Testing the textbook uncertainty estimate for a three-term power-law potential in five dimensions

(a) A particle in five dimensions has H = −∇² + V with V = r² − 4/r + 18/r² (ħ²/2m = 1). E₀ is its lowest energy with angular momentum ℓ = 2. The kinetic energy here is at least (81/4)/⟨r²⟩. Let C be the minimum over s > 0 of F = 81/(4s²) + V(s). Prove or refute the claim E₀ ≥ C.
(b) As in (a), with V = r² − 6/r + 18/r².
(c) As in (a), with V = r² − 16/r + 18/r².

Bounds, including those on C, are rounded outwards (lower ones down, upper ones up). Gaps and percentages come from the rounded numbers as printed.

(a) Writing ψ = r²Yf(r), with Y a spherical harmonic, makes f a radial function in 9 dimensions, with ∇²f = f″ + 8f′/r and weight r⁸.

Jensen's inequality would settle it if V were convex in r², but −4/r is concave in it. Here F = s² − 4/s + 153/(4s²), and
  s²(F − 429/40) = s⁴ − 429s²/40 − 4s + 153/4 = (s² − 23/4)² + (31/40)(s − 80/31)² + 13/496 ≥ 0
while F(5/2) = 25/4 − 8/5 + 153/25 = 1077/100 = 10.77. So C is at most that, and at least 429/40 = 10.725.

For real W(r), integrating ‖f′ + Wf‖² by parts gives H = A†A + U, with A = d/dr + W and U = V + div W − W², where div W = W′ + 8W/r (it is enough to treat f that vanish near r = 0). As A†A ≥ 0, E₀ ≥ inf U, and a number lies under U if the difference can be written with no negative term. With W = br + a/r, U = (1 − b²)r² + 9b − 2ab − 4/r + (−a² + 7a + 18)/r², and inf U is largest near a = −1.57 and b = 1.00. For W = r − 8/(5r),
  div W = 9 − 56/(5r²) and W² = r² − 16/5 + 64/(25r²)
  U = 61/5 − 4/r + 106/(25r²)
  r²(U − 45/4) = 19r²/20 − 4r + 106/25 = (19/20)(r − 40/19)² + 14/475 ≥ 0
so E₀ ≥ 45/4 = 11.25. That exceeds C, so the claim is true here.

Upper bound. The mean energy of any trial state is at least E₀. The state f = r² e^(−a²r²/2) has ⟨rⁿ⁺²⟩/⟨rⁿ⟩ = (n + 13)/(2a²) and ⟨r⟩ = 1024/(231√π·a), and kinetic energy 71a²/22. So ⟨H⟩ = 71a²/22 + 13/(2a²) − 2048a/(693√π) + 36a²/11, which has a minimum near a = 1.03, and a = 26/25 gives E₀ ≤ 23998/6875 + 625/104 − 53248/(17325√π) + 24336/6875 < 11.306.

So 11.250 ≤ E₀ ≤ 11.306, a gap of 1.2% of the height above the bottom of the well (4.82). Numerically (uncertified) E₀ ≈ 11.3025. On the same scale the lower bound misses it by 1.1%, and the upper by 0.073%. C ≈ 10.7339 lies below the numerical E₀ by 12% of that scale.

(b) Jensen's inequality would settle it if V were convex in r², but −6/r is concave in it. Here F = s² − 6/s + 153/(4s²), and
  s²(F − 247/25) = s⁴ − 247s²/25 − 6s + 153/4 = (s − 12/5)²(s² + 24s/5 + 7/275) + (2028/275)(s − 591/260)² ≥ 0
while F(7/3) = 49/9 − 18/7 + 1377/196 = 17461/1764 < 9.899. So C is at most that, and at least 247/25 = 9.88.

With W = br + a/r, U = (1 − b²)r² + 9b − 2ab − 6/r + (−a² + 7a + 18)/r², and inf U is largest near a = −1.36 and b = 1.00. For W = r − 4/(3r),
  div W = 9 − 28/(3r²) and W² = r² − 8/3 + 16/(9r²)
  U = 35/3 − 6/r + 62/(9r²)
  r²(U − 259/25) = 98r²/75 − 6r + 62/9 = (98/75)(r − 225/98)² + 1/882 ≥ 0
so E₀ ≥ 259/25 = 10.36. That exceeds C, so the claim is true here.

Upper bound. The state f = r² e^(−a²r²/2) has ⟨rⁿ⁺²⟩/⟨rⁿ⟩ = (n + 13)/(2a²) and ⟨r⟩ = 1024/(231√π·a), and kinetic energy 71a²/22. So ⟨H⟩ = 71a²/22 + 13/(2a²) − 1024a/(231√π) + 36a²/11, which has a minimum near a = 1.05, and a = 17/16 gives E₀ ≤ 20519/5632 + 1664/289 − 1088/(231√π) + 2601/704 < 10.439.

So 10.360 ≤ E₀ ≤ 10.439, a gap of 1.6% of the height above the bottom of the well (4.99). Numerically (uncertified) E₀ ≈ 10.4299. On the same scale the lower bound misses it by 1.4%, and the upper by 0.18%. C ≈ 9.8948 lies below the numerical E₀ by 11% of that scale.

(c) Jensen's inequality would settle it if V were convex in r², but −16/r is concave in it. Here F = s² − 16/s + 153/(4s²), and
  s²(F − 1091/200) = s⁴ − 1091s²/200 − 16s + 153/4 = (s² − 23/5)² + (749/200)(s − 1600/749)² + 41/74900 ≥ 0
while F(9/4) = 81/16 − 64/9 + 68/9 = 793/144 < 5.507. So C is at most that, and at least 1091/200 = 5.455.

With W = kr + b + a/r, U = (1 − k²)r² − 2bkr − 2ak − b² + 9k + (−2ab + 8b − 16)/r + (−a² + 7a + 18)/r², and inf U is largest near a = −1.72, b = 0.862 and k = 0.900. For W = 9r/10 + 17/20 − 17/(10r),
  div W = 81/10 + 34/(5r) − 119/(10r²) and W² = 81r²/100 + 153r/100 − 187/80 − 289/(100r) + 289/(100r²)
  U = 19r²/100 − 153r/100 + 167/16 − 631/(100r) + 321/(100r²)
  r²(U − 289/50) = 19r⁴/100 − 153r³/100 + 1863r²/400 − 631r/100 + 321/100 = (r − 2)²[(19/100)(r − 77/38)² + 33/1900] + (1/50)(r − 1)² ≥ 0
so E₀ ≥ 289/50 = 5.78. That exceeds C, so the claim is true here.

Upper bound. The state f = r² e^(−a²r²/2) has ⟨rⁿ⁺²⟩/⟨rⁿ⟩ = (n + 13)/(2a²) and ⟨r⟩ = 1024/(231√π·a), and kinetic energy 71a²/22. So ⟨H⟩ = 71a²/22 + 13/(2a²) − 8192a/(693√π) + 36a²/11, which has a minimum near a = 1.16, and a = 7/6 gives E₀ ≤ 3479/792 + 234/49 − 4096/(297√π) + 49/11 < 5.842.

So 5.780 ≤ E₀ ≤ 5.842, a gap of 1.0% of the height above the bottom of the well (6.22). Numerically (uncertified) E₀ ≈ 5.7933. On the same scale the lower bound misses it by 0.21%, and the upper by 0.78%. C ≈ 5.4552 lies below the numerical E₀ by 5.4% of that scale.